Ground-state bootstrap of a loop of three Josephson junctions

Superconducting islands 1 and 2 and the ground, 0, are joined by the junctions 1–0, 1–2 and 2–0. A junction of the default area, 1, has capacitance C and Josephson energy 15, in units of e²/2C. A further capacitance 2C joins 2–0. H = 4nᵀc⁻¹n + V, where c is the capacitance matrix in units of C, nⱼ = −i ∂/∂φⱼ counts Cooper pairs, with no cut-off, and
  V = −15 cos φ₁ − 15 cos φ₂ − 15 cos(φ₁ − φ₂).
Bound the ground energy E₀ on both sides.

Bounds, including derived ones, are rounded outwards (lower ones down, upper ones up). Gaps and growth factors come from the printed numbers.

Here c = [2, −1; −1, 4], so the charging energy is (16n₁² + 8n₁n₂ + 8n₂²)/7. The ground state is invariant under (φ₁, φ₂) → (−φ₁, −φ₂). For an angle θ, write i[H, θ] = 2κm with [θ, m] = i, and V′ = i[m, V]. The stationarity of m sin tθ is the recursion 2κt⟨m cos tθ m⟩ = ⟨V′ sin tθ⟩ − ½κt³⟨cos tθ⟩. For instance, at t = 1:
  θ = φ₁: κ = 16/7, m = n₁ + 0.25n₂, V′ = 15 sin φ₁ + 3.75 sin φ₂ + 11.25 sin(φ₁ − φ₂)
    ⟨m cos θ m⟩ = (420 − 64⟨cos φ₁⟩ + 315⟨cos φ₂⟩ − 420⟨cos 2φ₁⟩ − 105⟨cos(φ₁ + φ₂)⟩ + 105⟨cos(φ₁ − φ₂)⟩ − 315⟨cos(2φ₁ − φ₂)⟩)/256
  θ = φ₁ − φ₂: κ = 16/7, m = 0.75n₁ − 0.25n₂, V′ = 11.25 sin φ₁ − 3.75 sin φ₂ + 15 sin(φ₁ − φ₂)
    ⟨m cos θ m⟩ = (420 + 105⟨cos φ₁⟩ + 315⟨cos φ₂⟩ − 64⟨cos(φ₁ − φ₂)⟩ − 315⟨cos(2φ₁ − φ₂)⟩ − 105⟨cos(φ₁ − 2φ₂)⟩ − 420⟨cos(2φ₁ − 2φ₂)⟩)/256
  θ = φ₂: κ = 8/7, m = 0.5n₁ + n₂, V′ = 7.5 sin φ₁ + 15 sin φ₂ − 7.5 sin(φ₁ − φ₂)
    ⟨m cos θ m⟩ = (210 + 105⟨cos φ₁⟩ − 16⟨cos φ₂⟩ − 105⟨cos(φ₁ + φ₂)⟩ + 105⟨cos(φ₁ − φ₂)⟩ − 210⟨cos 2φ₂⟩ − 105⟨cos(φ₁ − 2φ₂)⟩)/64

For a real periodic F, H is the local energy ε = (H exp F)/exp F plus a positive form in the operators ∂ⱼ − ∂ⱼF. Take
  F = 1.3 cos φ₁ + 2.4 cos φ₂ + 1.3 cos(φ₁ − φ₂)
  ∂₁F = −1.3 sin φ₁ − 1.3 sin(φ₁ − φ₂)
  ∂₂F = −2.4 sin φ₂ + 1.3 sin(φ₁ − φ₂)
  ε = (−1252 − 2417 cos φ₁ − 2652 cos φ₂ + 338 cos 2φ₁ + 312 cos(φ₁ + φ₂) − 2417 cos(φ₁ − φ₂) + 576 cos 2φ₂ + 507 cos(2φ₁ − φ₂) + 312 cos(φ₁ − 2φ₂) + 338 cos(2φ₁ − 2φ₂))/175
A sum of squares proves ε ≥ −36.57, so E₀ ≥ −36.57.

At level L, an operator O combines products of up to L of V's exponentials, and of up to L − 1 with one nⱼ. Every state has ⟨O†O⟩ ≥ 0, and the ground state is stationary and has ⟨O†[H, O]⟩ ≥ 0 too. The least and greatest ⟨H⟩ that they allow bound E₀, by exactly checked semidefinite duals. The gap is from the lower bound to the best trial energy, relative to the zero-point energy, E₀ − min V ≈ 8.82.

L | operators | lower, from ⟨O†O⟩ alone | lower | upper | gap | seconds
1 | 9 | −36.56 | −36.52 | none | 0.039 | 0.05
2 | 33 | −36.1816 | −36.17697 | −35.52 | 9.1×10⁻⁵ | 0.3
3 | 75 | −36.17641 | −36.1761710 | −36.1720 | 7.6×10⁻⁷ | 4

Trial states give E₀ ≤ −35.32 (a product state) and E₀ ≤ −36.1761643 (all |nⱼ| ≤ 15). With constraints left out at level 2:

restriction | lower | distance from the best trial energy grows by
no exponential multiplies an nⱼ | −36.215 | ×48
only multiples of one term's angle | −36.1774 | ×1.5
no product of two exponentials | −36.1845 | ×10
no new operator uses φ₁ | −36.1778 | ×2.0
no new operator uses φ₁ − φ₂ | −36.1778 | ×2.0

The constraints bound other means too. The last two columns are uncertified.

mean of | certified at level 2, with ⟨H⟩ ≤ the trial energy | an optimum of ⟨O†O⟩ ≥ 0 at level 1 | product state
cos φ₁ | [0.88891, 0.88899] | 0.89 | 0.90
cos(φ₁ − φ₂) | [0.88891, 0.88899] | 0.89 | 0.84
cos φ₂ | [0.91979, 0.91985] | 0.92 | 0.93
n₁² | [1.28981, 1.29056] | 1.17 | 1.19
n₁n₂ | [−0.64536, −0.64486] | −0.58 | 0 within 10⁻⁴
n₂² | [1.81768, 1.81834] | 1.68 | 1.70

O = −0.1 sin φ₁ − sin φ₂ + 0.1 sin(φ₁ − φ₂) has zero mean, ⟨O[H, O]⟩ ≤ 1.179 and ⟨O²⟩ ≥ 0.17, so E₁ − E₀ ≤ 6.936 (diagonalization gives 6.833). With a flux phase of π/2 on junction 1–2 instead, level 2 and a trial state put E₀ in [−30.78791, −30.78743], higher by at least 5.38. With a flux phase of π on junction 1–2 instead, level 2 and a trial state put E₀ in [−16.580, −16.536], higher by at least 19.5. The harmonic approximation min V + ½Σω, with min V ≈ −45 and ω ≈ 7.17, 10.95, gives −35.94, which is provably too high.